Lower bounds from smaller clusters, for charges (−1, −1, +2, +1) of masses (10, 10, 5, 1) in a plane

Four point charges move in a continuous plane, with H = Σ pᵢ²/2mᵢ + Σᵢ<ⱼ qᵢqⱼ/rᵢⱼ and ħ = 1. Particles 1 to 4 have charges −1, −1, +2, +1 and masses 10, 10, 5, 1. E is the bottom of the spectrum, at zero total momentum, with identical particles symmetric in space. Labels such as 13 name groups of particles. Bound E by splitting H.

Bounds are rounded outwards (lower ones down, upper ones up). Gaps, and percentages of them, come from the printed numbers.

If H is split into pieces, E is at least the sum of their ground energies. An attraction −g/r with kinetic energy νk²/2, where the momentum k is conjugate to the separation, has the ground energy −2g²/ν. An isolated pair has ν = 1/mᵢ + 1/mⱼ:
attracting pairs | g | ν | energy alone
13, 23 | 2 | 0.3 | −80/3
14, 24 | 1 | 1.1 | −20/11

Drop the repulsions (12, 34) and divide each particle's kinetic energy equally among its attractions. Rounded down, the pairs get ν₁₃ = ν₂₃ = 0.15; ν₁₄ = ν₂₄ = 0.55, so E ≥ −2[2 × 4/0.15 + 2 × 1/0.55] ≥ −113.94. Better, particle 1 gives all to 13; 2 gives all to 23; 3 gives 0.5 to 13 and 0.5 to 23; 4 gives 0.5 to 14 and 0.5 to 24. Then ν₁₃ = ν₂₃ = 0.2; ν₁₄ = ν₂₄ = 0.5, and E ≥ −2[2 × 4/0.2 + 2 × 1/0.5] = −88.00.

At zero total momentum p₁ can be eliminated, and any combination Σcₙpₙ with cⱼ − cᵢ = 1 (and c₁ = 0) is conjugate to the separation of i and j. A semidefinite program picks
k₁₃ = 0.617p₂ + p₃ + 0.426p₄, ν₁₃ = 0.26
k₁₄ = 0.036p₂ + 0.025p₃ + p₄, ν₁₄ = 0.539
k₂₃ = −0.617p₂ + 0.383p₃ − 0.19p₄, ν₂₃ = 0.26
k₂₄ = −0.036p₂ − 0.011p₃ + 0.964p₄, ν₂₄ = 0.539
To three decimals, Σνk² is 0.199p₂² + 0.299p₃² + 1.096p₄² + 0.199p₂·p₃ + 0.199p₂·p₄ + 0.199p₃·p₄, and twice the kinetic energy is 0.2p₂² + 0.3p₃² + 1.1p₄² + 0.2p₂·p₃ + 0.2p₂·p₄ + 0.2p₃·p₄. Unrounded, the latter minus the former is positive semidefinite. So E ≥ −2[2 × 4/0.26 + 2 × 1/0.539] ≥ −68.96.

A triple can also keep part of a repulsion. Each takes a positive part of the kinetic form, which fixes its three ν (rounded here, with their shares of the isolated values; the rest of each is spent in triples that lack that pair). Its energy is at least inf (hφ)/φ for its Hamiltonian h and any φ > 0 (Barta). Here log φ is a polynomial of 255 terms in compactified distances, and Bernstein expansions verify the infimum. With optimized shares:
134 (and likewise 234): potential −0.26/r₁₃ − 1/r₁₄ + 1/r₃₄, with ν₁₃ = 0.04152 (14%), ν₁₄ = 0.61418 (56%), ν₃₄ = 0.34131 (28%). Its pair 13 alone would have −3.256, and the triple is above −3.371.
123: potential −1.74/r₁₃ − 1.74/r₂₃ + 1/r₁₂, with ν₁₃ = 0.2570 (86%), ν₂₃ = 0.2570 (86%), ν₁₂ = 0.1457 (73%). Its pair 13 alone would have −23.56, and the triple is above −35.267.
No attraction goes to 124. So E ≥ −2 × 3.371 − 35.267 ≥ −42.01.

From above, the separately calculated fragments 123 + 4 give E ≤ −41.28, which 200 correlated Gaussians don't improve. Relative to that energy:
pieces | E ≥ | gap | seconds
pairs, equal shares | −113.94 | 176% | –
pairs, tuned shares | −88.00 | 113% | –
pairs, mixed momenta | −68.96 | 67% | 0.02
triples | −42.01 | 1.8% | 55
Thus −42.01 ≤ E ≤ −41.28, from the row for triples. Triples close 97% of the gap that pairs leave.

The rest is uncertified. The triples' own trial energies add up to −41.48, so up to about 73% of their gap comes from bounding them, and the rest from the splitting. With the repulsions dropped, the best triples would give about −66.1. The last column is the loss, relative to |E|, of the best splitting without that triple and its copies.
triple | loss without it
134 (×2) | 16%
123 | 48%